Onsager's bound for 150 line charges in a quartic trap

150 classical line charges (or point vortices) move in a plane, each of charge q = 1. A pair at distance r has the energy −qq′ ln r, and the trap gives each particle ρ⁴/4 + ρ²/2, where ρ is its distance from the centre. Enclose the lowest energy E₀.

Bounds are rounded outwards (lower ones down, upper ones up). Gaps come from the printed bounds.

Onsager's idea is to smear each charge over a disc of radius a. By Newton's theorem that can only lower the repulsions, and it adds the self-energy q²(1/8 − ½ ln a). The result is a charged fluid, whose energy is convex in its density, so it can't lie below the fluid's equilibrium.

Averaging over the disc takes ρ² to ρ² + (1/2)a² and ρ⁴ to ρ⁴ + 2a²ρ² + (1/3)a⁴. With a = 0.25 (the best in a scan by steps of 0.01), a disc in the well W = ρ⁴/4 + 0.9375ρ²/2 thus has the true trap energy plus 0.014974. In equilibrium Gauss's law puts the charge y = ρW′ = ρ⁴ + 0.9375ρ² within ρ, so the fluid runs from ρ = 0 to R = 3.43332, where y = 150. Its energy ∫ (−y ln ρ + W) dy is the rise of 0.1875ρ⁸ + 0.546875ρ⁶ + 0.32959ρ⁴ between them, less 11250 ln R, which is −9315.63 with the unrounded edges and coefficients. Correcting 150 trap energies, and removing 150 self-energies of 0.81815, gives E₀ ≥ −9440.60. These other radii do worse:
a | coefficient of ρ²/2 | outer edge | self-energy | lower bound
0.05 | 0.9975 | 3.429 | 1.6229 | −9524.6
0.15 | 0.9775 | 3.431 | 1.0736 | −9454.4
0.35 | 0.8775 | 3.438 | 0.6499 | −9452.2
0.45 | 0.7975 | 3.443 | 0.5243 | −9482.2
0.65 | 0.5775 | 3.459 | 0.3404 | −9588.7
In every row, the inner edge is 0.

The best of 195 numerical descents gives −9440.60 ≤ E₀ ≤ −9436.69. Its particles lie at these ρ:
fluid | crystal | 2a | median distance to the nearest particle
0.00–3.43 | 8 at 1.17–1.24, 19 at 1.84–1.97, 30 at 2.40–2.50, 41 at 2.85–2.93, 52 at 3.25–3.27 | 0.50 | 0.40

Overlapping discs account for 14.0% of the gap (uncertified, from unrounded values): 200 pairs within 0.50, the closest at 0.37. The rest is the smeared crystal's energy above the fluid's. Relative to Σq² = 150, the gap is 2.6%.